Temple's inequality by Wick ordering in two dimensions

(a) A particle in two dimensions has H = −∇² + V with V = x⁴/4 + x²y² + y⁴/2 + 4y² (ħ²/2m = 1). E₀ is its lowest energy. Enclose E₀ from the mean and variance of H in a Gaussian.
(b) As in (a), with V = x⁴/4 + x²y² + y⁴/2 + x² + 4y².
(c) As in (a), with V = x⁴/4 + x²y² + y⁴/2 + 4x² + 4y².

Bounds are rounded outwards (lower ones down, upper ones up), and energy variances are rounded up. Gaps and percentages come from the rounded numbers as printed.

(a) The ground state is unchanged by every reversal of coordinates that keeps V; let E₁ be the next such level. With V₀ = x² + 49y²/9,
  V − V₀ = (1/4)(x² + y² − 2)² + (1/4)(y² − 8/9)² + x²y²/2 − 97/81
V₀'s first such excited state is the one that grows as x² times its Gaussian, at 1 + 7/3 + 2 + 2 = 22/3, so E₁ ≥ 22/3 − 97/81 > 61/10 = ρ. If E₁ ≥ ρ, then (H − E₀)(H − ρ) ≥ 0, so a state of mean energy η < ρ and variance σ² gives Temple's bounds η − σ²/(ρ − η) ≤ E₀ ≤ η.

If a Gaussian φ² gives x the variance α, the Wick powers :x²: = x² − α, :x³: = x³ − 3αx and :x⁴: = x⁴ − 6αx² + 3α² are orthogonal, with ⟨(:xⁿ:)²⟩ = n!αⁿ. Mixed powers are their products. In them, the constant term of Hφ/φ is η and the rest gives σ².

Take φ = e^(−x²/2 − y²), with variances (1/2, 1/4). Then
  Hφ/φ = x⁴/4 + x²y² + y⁴/2 − x² + 3
    = (1/4):x⁴: + :x²y²: + (1/2):y⁴: + (5/4):y²: + 93/32
  σ² = (1/4)²(3/2) + (1/16) + (1/2)²(3/32) + (5/4)²(1/8) ≤ 0.375
with 52% of that from :y²:. So η = 93/32 and E₀ ≥ 93/32 − 0.375/(61/10 − 93/32) = 45603/16352 > 2.788.

Take φ = e^(−x²/2 − 9y²/8), with variances (1/2, 2/9). Then
  Hφ/φ = x⁴/4 + x²y² + y⁴/2 − x² − 17y²/16 + 13/4
    = (1/4):x⁴: + :x²y²: + (1/2):y⁴: − (1/36):x²: + (5/48):y²: + 1247/432
  σ² = (1/4)²(3/2) + (4/81) + (1/2)²(128/2187) + (1/36)²(1/2) + (5/48)²(8/81) ≤ 0.16
with 59% of that from :x⁴:. So η = 1247/432 and E₀ ≥ 1247/432 − 0.16/(61/10 − 1247/432) > 2.836.

So 2.836 ≤ E₀ ≤ 2.887, a gap of 1.8% of the zero-point energy. Numerically (uncertified) E₀ ≈ 2.8735. On the same scale the lower bounds 2.788 and 2.836 miss it by 3.0% and 1.3%, and the upper bounds 2.907 and 2.887 by 1.2% and 0.47%.

(b) With V₀ = 9x²/4 + 4y²,
  V − V₀ = (1/4)(x² − 5/2)² + y⁴/2 + x²y² − 25/16
V₀'s first such excited state is the one that grows as x² times its Gaussian, at 3/2 + 2 + 3 + 3 = 19/2, so E₁ ≥ 19/2 − 25/16 > 79/10 = ρ.

Take φ = e^(−3x²/4 − 5y²/4), with variances (1/3, 1/5). Then
  Hφ/φ = x⁴/4 + x²y² + y⁴/2 − 5x²/4 − 9y²/4 + 4
    = (1/4):x⁴: + :x²y²: + (1/2):y⁴: − (11/20):x²: − (79/60):y²: + 1003/300
  σ² = (1/4)²(8/27) + (4/225) + (1/2)²(24/625) + (11/20)²(2/9) + (79/60)²(2/25) ≤ 0.252
with 55% of that from :y²:. So η = 1003/300 and E₀ ≥ 1003/300 − 0.252/(79/10 − 1003/300) > 3.2880.

Take φ = e^(−2x²/3 − 9y²/8), with variances (3/8, 2/9). Then
  Hφ/φ = x⁴/4 + x²y² + y⁴/2 − 7x²/9 − 17y²/16 + 43/12
    = (1/4):x⁴: + :x²y²: + (1/2):y⁴: + (1/144):x²: − (1/48):y²: + 22937/6912
  σ² = (1/4)²(243/512) + (1/36) + (1/2)²(128/2187) + (1/144)²(9/32) + (1/48)²(8/81) ≤ 0.0722
with 41% of that from :x⁴:. So η = 22937/6912 and E₀ ≥ 22937/6912 − 0.0722/(79/10 − 22937/6912) > 3.3026.

So 3.3026 ≤ E₀ ≤ 3.3185, a gap of 0.48% of the zero-point energy. Numerically (uncertified) E₀ ≈ 3.31371. On the same scale the lower bounds 3.2880 and 3.3026 miss it by 0.78% and 0.34%, and the upper bounds 3.3434 and 3.3185 by 0.90% and 0.14%.

(c) With V₀ = 4x² + 4y²,
  V − V₀ = x⁴/4 + y⁴/2 + x²y²
V₀'s first such excited state is the one that grows as x² times its Gaussian, at 2 + 2 + 4 + 4 = 12, so E₁ ≥ 12 = ρ.

Take φ = e^(−13x²/12 − 9y²/8), with variances (3/13, 2/9). Then
  Hφ/φ = x⁴/4 + x²y² + y⁴/2 − 25x²/36 − 17y²/16 + 53/12
    = (1/4):x⁴: + :x²y²: + (1/2):y⁴: − (59/468):x²: − (103/624):y²: + 152791/36504
  σ² = (1/4)²(1944/28561) + (16/1521) + (1/2)²(128/2187) + (59/468)²(18/169) + (103/624)²(8/81) ≤ 0.0338
with 43% of that from :y⁴:. So η = 152791/36504 and E₀ ≥ 152791/36504 − 0.0338/(12 − 152791/36504) > 4.1812.

So 4.1812 ≤ E₀ ≤ 4.1856, a gap of 0.11% of the zero-point energy. Numerically (uncertified) E₀ ≈ 4.18351. On the same scale the lower bound misses it by 0.055%, and the upper by 0.050%.